Sums of squares for a spin-½ chain with YXY, XZ, YY and ZX terms

Each site n ∈ ℤ has a spin ½, with Pauli matrices Xₙ, Yₙ, Zₙ, and

H = Σₙ [−YₙXₙ₊₁Yₙ₊₂ − 1.5 XₙZₙ₊₁ + 0.5 YₙYₙ₊₁ + 2 ZₙXₙ₊₁].

Bound the ground-state energy per site, e, by writing H as a constant plus squares.

Bounds are rounded outwards (lower ones down, upper ones up). Gaps come from the printed numbers.

Term by term, e ≥ −5. Anticommuting terms do better, with a term shared among its translates where that helps: (−Y₁X₂Y₃ + 0.5Y₁Y₂ − 1.5X₂Z₃)² = 3.5 and (Z₁X₂ + Z₂X₃)² = 2, so e ≥ −√3.5 − √2 ≥ −3.286.

A square A†A has a nonnegative mean, and a Pauli string's lies in [−1, 1]. Write ≃ for equality once summed over translates.
A = 7 + 5Z₁X₂ + 2iX₂Y₃ − 3iY₂Z₃ + 5Z₂X₃ − 3Y₂X₃Y₄ has A†A = 121 + 70Z₁X₂ + 82Z₂X₃ + 18Y₃Y₄ + 30Z₁Z₂Z₃ − 42Y₂X₃Y₄ ≃ 121 + 18Y₁Y₂ + 152Z₁X₂ − 42Y₁X₂Y₃ + 30Z₁Z₂Z₃.
B = 10 − 7X₂Z₃ − 4iY₂X₃ − 6iZ₂Y₃ − 7X₃Z₄ − 5Y₁X₂Y₃ has B†B = 275 + 60Y₁Y₂ − 188X₂Z₃ − 140X₃Z₄ − 100Y₁X₂Y₃ − 84Z₂Z₃Z₄ ≃ 275 − 328X₁Z₂ + 60Y₁Y₂ − 100Y₁X₂Y₃ − 84Z₁Z₂Z₃.
The summand of H is then ≃ 0.0129 A†A + 0.00457 B†B − 2.81765 − 0.00104 X₁Z₂ − 0.0064 Y₁Y₂ + 0.0392 Z₁X₂ − 0.0012 Y₁X₂Y₃ − 0.00312 Z₁Z₂Z₃, so e ≥ −2.86861, after subtracting the sizes of the leftover strings.

Matrix-product states of bond dimension χ give e ≤ −2.446 (χ = 2), −2.512 (χ = 4), −2.522 (χ = 8) and −2.524 (χ = 16 to 32). From its unrounded means, the best has ⟨A†A⟩ = 13.1 and ⟨B†B⟩ = 32. With their weights these contribute 0.169 + 0.146 = 0.315 to its excess of about 0.345 over −2.86861, and the leftover strings the rest. The best product state found has −1.750, which puts the correlation energy at about 0.774. Gaps to −2.524 below are fractions of that.

A semidefinite program finds the best squares built from all strings, of limited length, in a window of sites, with leftover terms of H bounded by their size:

most factors | most sites spanned | window | strings | e ≥ | gap | time
1 | 1 | 4 | 13 | −5 | 320% | 0.02 s
1 | 1 | 12 | 37 | −5 | 320% | 0.03 s
2 | 2 | 4 | 40 | −2.789 | 34% | 0.03 s
2 | 2 | 10 | 112 | −2.655 | 17% | 0.3 s
2 | 3 | 6 | 100 | −2.655 | 17% | 0.2 s
3 | 3 | 4 | 112 | −2.788 | 34% | 0.1 s
3 | 3 | 6 | 208 | −2.620 | 12% | 2 s
2 | 3 | 10 | 184 | −2.610 | 11% | 2 s

So −2.610 ≤ e ≤ −2.524. The lower bound comes from the row (2, 3, 10), by a separate certificate that is not printed. The row (2, 3, 6) falls from −2.655 to −2.680 when the squares may not use Yₙ anywhere, −2.671 without Zₙ, −2.670 without ZₙZₙ₊₁, −2.668 without Xₙ, −2.664 without XₙYₙ₊₁, −2.663 without YₙXₙ₊₁, −2.662 without XₙXₙ₊₁ and −2.661 without XₙZₙ₊₁. Other strings, which it uses no more than these, were not tested.

uncertified mean | best row's optimum | trial state
YₙXₙ₊₁Yₙ₊₂ | 0.223 | 0.163
XₙZₙ₊₁ | 0.612 | 0.609
YₙYₙ₊₁ | −0.445 | −0.443
ZₙXₙ₊₁ | −0.623 | −0.613
ZₙZₙ₊₁Zₙ₊₂ | 0.007 | 0.005